Two unequal rooms joined by one door

The hard box 0 < x < 9, 0 < y < 7 has a thin hard wall at x = 5, open for 0 < y < 6. Bound the lowest levels of the continuum −∇².

Bounds, including those on the lowest level's shift, are rounded outwards (lower ones down, upper ones up). Gaps, percentages and the shift come from the printed numbers.

Without the wall, the first levels are 130π²/3969 = 0.3233 and 277π²/3969 = 0.6888. With the door shut, the first is 74π²/1225 = 0.5962. At energy E, the mode sin qy with q = mπ/7 has κ = √(q² − E), and with unit value at the wall and zero at both ends, its slope drops there by D = κ(coth 5κ + coth 4κ).

Weinstein's method lowers the levels by relaxing ψ = 0 on the wall to the single condition ∫gψ dy = 0. Take g = 6 on (6, 6.25) and 1 on (6.25, 7), so that G = ∫g sin qy dy = [6 cos(6q) − 5 cos(25q/4) − cos(7q)]/q. At E = 0.34:

m | κ | D | G | G²/D ≤
1 | 0.372263i | −0.08080 | 0.6988 | −6.043
2 | 0.6824 | 1.372 | −1.3015 | 1.235
3 | 1.2136 | 2.427 | 1.727 | 1.229
4 | 1.698 | 3.396 | −1.921 | 1.087
5 | 2.1669 | 4.3338 | 1.8632 | 0.802
6 | 2.629 | 5.258 | −1.573 | 0.471
7 | 3.087 | 6.174 | 1.1028 | 0.197
8 | 3.5427 | 7.085 | −0.529 | 0.040
9 | 3.997 | 7.994 | −0.056 | 0.001
10 | 4.450 | 8.900 | 0.566 | 0.036

The later terms add at most 0.890, for a total of at most −0.055. A negative total means that the constraint removes the one level below E, so λ₁ ≥ 0.34. From above, let ψ solve −∇²ψ = Eψ in each room. Across the door it is piecewise linear, with 0 at the ends and 2 at 3 and 1 at 5.5. Its transform is F = [16/15 sin(3q) + 8/5 sin(11q/2) − 2 sin(6q)]/q². At E = 0.349:

m | κ | D | F | F²D ≤
1 | 0.38416i | −0.1271 | 5.8074 | −4.286
2 | 0.6758 | 1.359 | 0.579 | 0.456
3 | 1.210 | 2.420 | −0.7404 | 1.327
4 | 1.695 | 3.390 | 0.131 | 0.059
5 | 2.165 | 4.330 | −0.2893 | 0.363
6 | 2.6272 | 5.2544 | 0.4356 | 0.998
7 | 3.0855 | 6.171 | −0.1621 | 0.163
8 | 3.5415 | 7.083 | −0.051 | 0.019
9 | 3.996 | 7.992 | 0.046 | 0.017
10 | 4.449 | 8.898 | −0.0899 | 0.072

The later terms add at most 0.719, for a total of at most −0.093. This has the sign of ∫|∇ψ|² − Eψ², so λ₁ ≤ 0.349. With several functions of each kind the sums become matrices, whose negative eigenvalues count the levels. The first row below starts afresh, with a constant g on each piece of wall and a single hat function in each door, and later rows subdivide these, most finely near the wall's tips.

functions g, ψ | λ₁ | λ₂ | λ₃ | λ₄ | λ₁'s gap/shift | time
1, 1 | 0.336 to 0.364 | 0.6901 to 0.6928 | 0.97 to 1.19 | 1.294 to 1.305 | 11% | 0.1 s
3, 3 | 0.3402 to 0.3479 | 0.6905 to 0.6916 | 0.98 to 1.10 | 1.294 to 1.305 | 3.0% | 0.1 s
6, 7 | 0.3410 to 0.3423 | 0.6906 to 0.6908 | 0.9862 to 0.9961 | 1.294 to 1.296 | 0.51% | 0.1 s
13, 15 | 0.34127 to 0.34142 | 0.6906 to 0.6907 | 0.9868 to 0.9883 | 1.294 to 1.295 | 0.059% | 0.2 s

The shift of λ₁ from the shut room is 0.2547 to 0.2550, and the table divides by the first. That is 93% of what removing the wall would give, with 86% of it open.